The monomer–dimer gas on a three-dimensional net with coordination 3, 4, 6 and 7

The infinite net has sites A, B, C and D in each cell (r₁,r₂,r₃). The bonds are A–B, A–C, A–D(0,−1,0), A–D(1,−1,0), B–C, B–C(−1,0,0), C–C(0,0,1), C–D, C–D(1,0,0), D–D(0,0,1) and their translates, where a bare letter means cell 0. Dimers cover bonds, no two sharing a site, with activity z = 2. Bound the pressure p = lim (ln Z)/N per site.

Bounds are rounded outwards (lower ones down, upper ones up). Gaps and percentages come from the printed numbers.

By Heilmann–Lieb the matching polynomial's roots are real, with squares x ≤ 4(7 − 1) = 24. So p is the mean of g(x) = ½ ln(1 + 2x), whose derivatives alternate in sign. By Godsil, ⟨xᵏ⟩ counts closed walks of length 2k on the tree of self-avoiding paths.

From A, the paths of 1, 2, … steps number 4, 18, 86, 368, 1500, and the closed walks of 2, 4, … steps 4, 4² + 2 + 6 + 2×5 = 34, 4³ + 2×4×18 + 2² + 6² + 2×5² + 86 = 384, then 4988 and 70046.
From B, the paths of 1, 2, … steps number 3, 15, 68, 290, 1227, and the closed walks of 2, 4, … steps 3, 3² + 3 + 2×6 = 24, 3³ + 2×3×15 + 3² + 2×6² + 68 = 266, then 3420 and 47644.
From C, the paths of 1, 2, … steps number 7, 29, 118, 502, 2125, and the closed walks of 2, 4, … steps 7, 7² + 3 + 2×2 + 2×6 + 2×5 = 78, 7³ + 2×7×29 + 3² + 2×2² + 2×6² + 2×5² + 118 = 1006, then 14006 and 204464.
From D, the paths of 1, 2, … steps number 6, 28, 120, 494, 2082, and the closed walks of 2, 4, … steps 6, 6² + 2×3 + 2×6 + 2×5 = 64, 6³ + 2×6×28 + 2×3² + 2×6² + 2×5² + 120 = 812, then 11234 and 163696.
With one ring of 3 bonds per cell, the mean first departs from that on the tree of all non-reversing paths at k = 3: 1237/2 − 6×1/4 = 617.

For k = 0, 1, …, the moments mₖ = ⟨xᵏ⟩ begin 1, 5, 50, 617, 8412, 242925/2, 1820210, 55991925/2. The means of (24 − x)xᵏ begin 19, 70, 583, 6396, 160851/2, 1094890.

A Gauss, Radau or Lobatto rule replaces the spectrum by a few weighted nodes with the same moments up to order K, fixing none, one or both ends of x's range as nodes. The others are the roots of a polynomial that is orthogonal under the weight which vanishes at those ends. The rule integrates a Hermite interpolant of g, whose remainder has one sign, so rules with a node at 0 give lower bounds and the others upper bounds.
K = 1: Lobatto gives (19/24) g(0) + (5/24) g(24), so p ≥ 0.405.
   Gauss gives g(5), so p ≤ 1.199.
K = 2: Radau gives (1/2) g(0) + (1/2) g(10), so p ≥ 0.761.
   Radau gives (361/386) g(70/19) + (25/386) g(24) ≈ 0.9934 + 0.1260, so p ≤ 1.120.
K = 3: Lobatto gives 0.4415 g(0) + 0.5363 g(583/70) + (195/8776) g(24) ≈ 0 + 0.770 + 0.043, so p ≥ 0.813.
   Gauss, from the roots of 25x² − 367x + 585, gives 0.71194 g(1.8195) + 0.28806 g(12.860) ≈ 0.5462 + 0.4732, so p ≤ 1.020.
K = 4: Radau, from the roots of 585x² − 11210x + 39911, gives 0.3285 g(0) + 0.4834 g(4.726) + 0.188107 g(14.4366) ≈ 0 + 0.567 + 0.319, so p ≥ 0.886.
   Radau, from the roots of 6177x² − 80714x + 107831, gives 0.6620 g(1.511) + 0.3304 g(11.56) + 0.007585 g(24) ≈ 0.461 + 0.526 + 0.015, so p ≤ 1.002.
K = 5: Lobatto, from the roots of 215662x² − 3801834x + 11958501, gives 0.3025 g(0) + 0.4733 g(4.098) + 0.2216 g(13.53) + 0.002563 g(24) ≈ 0 + 0.525 + 0.369 + 0.005, so p ≥ 0.899.
   Gauss, from the roots of 26222x³ − 620607x² + 3523127x − 2764259, gives 0.5330 g(0.9314) + 0.3340 g(7.362) + 0.1330 g(15.37) ≈ 0.2803 + 0.4601 + 0.2299, so p ≤ 0.971.

Gaps are relative to the last row's midpoint, p ≈ 0.941, and K = 9 is skipped.
K | p ≥ | p ≤ | gap/p
6 | 0.921 | 0.965 | 4.7%
7 | 0.925 | 0.953 | 3.0%
8 | 0.933 | 0.951 | 1.9%
10 | 0.9377 | 0.9452 | 0.80%
11 | 0.9384 | 0.9434 | 0.53%
These rules and 11 exact moments took 2 s. The Mayer series begins 5 − 50 + 2468/3 − 16824 ≈ −16046, with growing terms. Over a range of z, K = 8 gives:
z | p ≥ | p ≤
1/2 | 0.49937 | 0.50025
1 | 0.7014 | 0.7065
2 | 0.933 | 0.951
4 | 1.185 | 1.229
8 | 1.449 | 1.533
20 | 1.809 | 1.962

The covered share of the sites is ρ = ⟨zx/(1 + zx)⟩. Its derivatives in x alternate too, and the rules without the top node are Padé approximants. These are the first few.
ρ ≤ 5z/(1 + 5z) ≤ 0.9091
ρ ≥ 5z/(1 + 10z) ≥ 0.4761
ρ ≤ (125z + 585z²)/(25 + 367z + 585z²) ≤ 0.8358
ρ ≥ (2925z + 26800z²)/(585 + 11210z + 39911z²) ≥ 0.6189
ρ ≤ (131110z + 1791935z² + 2764259z³)/(26222 + 620607z + 3523127z² + 2764259z³) ≤ 0.7884
K = 11 gives 0.716 ≤ ρ ≤ 0.737. The Bethe approximation, which ignores rings, gives p ≈ 0.9437, and that lies 0.032% of p above the upper bound.